41 particles with the screened vortex repulsion K₀(2r) in a periodic 2D cell

41 identical classical particles lie in a periodic cell of area 41, which is a 1 : √3 rectangle. They and their images interact by v(r) = K₀(2r). Enclose e₀, the least value of the energy per particle e.

Bounds, including those on the frustration, are rounded outwards (lower ones down, upper ones up). Gaps come from the printed bounds.

The edges are 4.865, 8.427, and the wave exp(2πik·x) with indices (n₁ n₂) has k² = q/71.014, where q = 3n₁² + n₂². Take Ewald's split v = s + w with s = ∫ exp(−τr²) exp(−1/τ) dτ/(2τ) over τ > π, and let a hat denote the Fourier transform. Then e = b + ½ Σ s(r) + ½ Σ m ŵ(k). The first sum is over a particle's partners and images, averaged over particles, and the second over k ≠ 0, with m = |Σ exp(2πik·x)|²/1681. The constant is b = [ŵ(0) − w(0)]/2 = 0.355735. Both sums are nonnegative, so e₀ ≥ 0.3557.

A Bravais lattice fits if its reciprocal basis has integer indices with determinant ±41. The best found are:
basis | q | first three r (partners) | ½ Σ s | ½ Σ m ŵ | e, at most
(3 7) (5 −2) | 76, 79 | 1.035 (2), 1.055 (2), 1.144 (2) | 0.007134 | 0.007664 | 0.37054
(4 −5) (1 9) | 73, 84 | 1.014 (2), 1.088 (2), 1.132 (2) | 0.00721 | 0.00775 | 0.37070
(1 8) (5 −1) | 67, 76 | 0.971 (2), 1.035 (2), 1.348 (2) | 0.008693 | 0.009393 | 0.37383
(2 −7) (5 3) | 61, 84 | 0.927 (2), 1.088 (2), 1.337 (2) | 0.00974 | 0.01057 | 0.37605
None of 304 numerical descents beats the first.

Following Delsarte and Yudin, move a function g(x) = Σ g_k cos(2πk·x)/41 from the first sum to the second. Both stay nonnegative if g lies below s summed over images and g_k ≥ −ŵ(k), and the bound rises by [g₀ − g(0)]/2. Linear programs find g, and Taylor bounds on boxes prove the inequality. Gaps are relative to the 0.0148 between b and the upper bound. Unused waves have g_k = 0, so their ½ Σ m ŵ is dropped, which is listed for the best trial on the same scale. The relaxed (dual) optimum can give an unused wave an impossible m ≤ −0.002, and the first with k² < 5.5 is named.
q up to | waves | lower bound | gap | dropped | violated | seconds
21 | 40 | 0.3570 | 91% | 52% | m(0 5) = −0.48 | 0.1
43 | 78 | 0.36097 | 65% | 52% | m(2 6) = −0.40 | 0.2
79 | 146 | 0.36276 | 53% | 9.1% | m(4 7) = −0.039 | 0.4
157 | 294 | 0.36990 | 4.3% | under 0.1% | m(7 4) = −0.17 | 0.4
237 | 426 | 0.37004 | 3.4% | under 0.1% | m(9 0) = −0.044 | 1.2
351 | 636 | 0.37004 | 3.4% | under 0.1% | m(8 13) = −0.0093 | 1.7
So 0.37004 ≤ e₀ ≤ 0.37054.

Some waves of the best certificate, with m averaged over those related by symmetry (uncertified; 0 means zero within the solvers' tolerance):
indices | number | q | k | ŵ | ŵ + g_k | m, relaxed | m, trial
(0 1) | 2 | 1 | 0.119 | 0.960 | 0.962 | 0 | 0
(1 0) | 2 | 3 | 0.206 | 0.706 | 0.707 | 0 | 0
(0 2) | 2 | 4 | 0.237 | 0.615 | 0.615 | 0 | 0
(3 6) | 4 | 63 | 0.942 | 0.00721 | 0.0013 | 0 | 0
(0 8) | 2 | 64 | 0.949 | 0.00681 | 0.00094 | 0 | 0
(4 4) | 4 | 64 | 0.949 | 0.00681 | 0.00075 | 0 | 0
(1 8) | 4 | 67 | 0.971 | 0.00572 | 0.00043 | 0 | 0
(4 5) | 4 | 73 | 1.014 | 0.00406 | 0 | 0.067 | 0
(5 0) | 2 | 75 | 1.028 | 0.00362 | 2.9×10⁻⁶ | 0 | 0
(2 8) | 4 | 76 | 1.035 | 0.00342 | 0 | 0.088 | 0
(3 7) | 4 | 76 | 1.035 | 0.00342 | 0 | 0.056 | 0.50
(5 1) | 4 | 76 | 1.035 | 0.00342 | 0 | 0.024 | 0
(5 2) | 4 | 79 | 1.055 | 0.00289 | 0 | 0.096 | 0.50
(0 9) | 2 | 81 | 1.068 | 0.00259 | 0 | 0.076 | 0
(1 9) | 4 | 84 | 1.088 | 0.00219 | 0 | 0.38 | 0
(4 6) | 4 | 84 | 1.088 | 0.00219 | 0 | 0.39 | 0
(5 3) | 4 | 84 | 1.088 | 0.00219 | 0 | 0.36 | 0
(3 8) | 4 | 91 | 1.132 | 0.00149 | 0 | 0.0079 | 0
(5 4) | 4 | 91 | 1.132 | 0.00149 | 0.00012 | 0 | 0
(2 9) | 4 | 93 | 1.144 | 0.00134 | 8.2×10⁻⁵ | 0 | 0.50
Over all waves, and from unrounded values, the trial's ½ Σ (ŵ + g_k) m is 18% of the gap, with 17% from (2 9), and its pairs' s − g is the rest.

The infinite triangular crystal has e = 0.369938. This cell provably frustrates it, by between 0.00010 and 0.00061 per particle.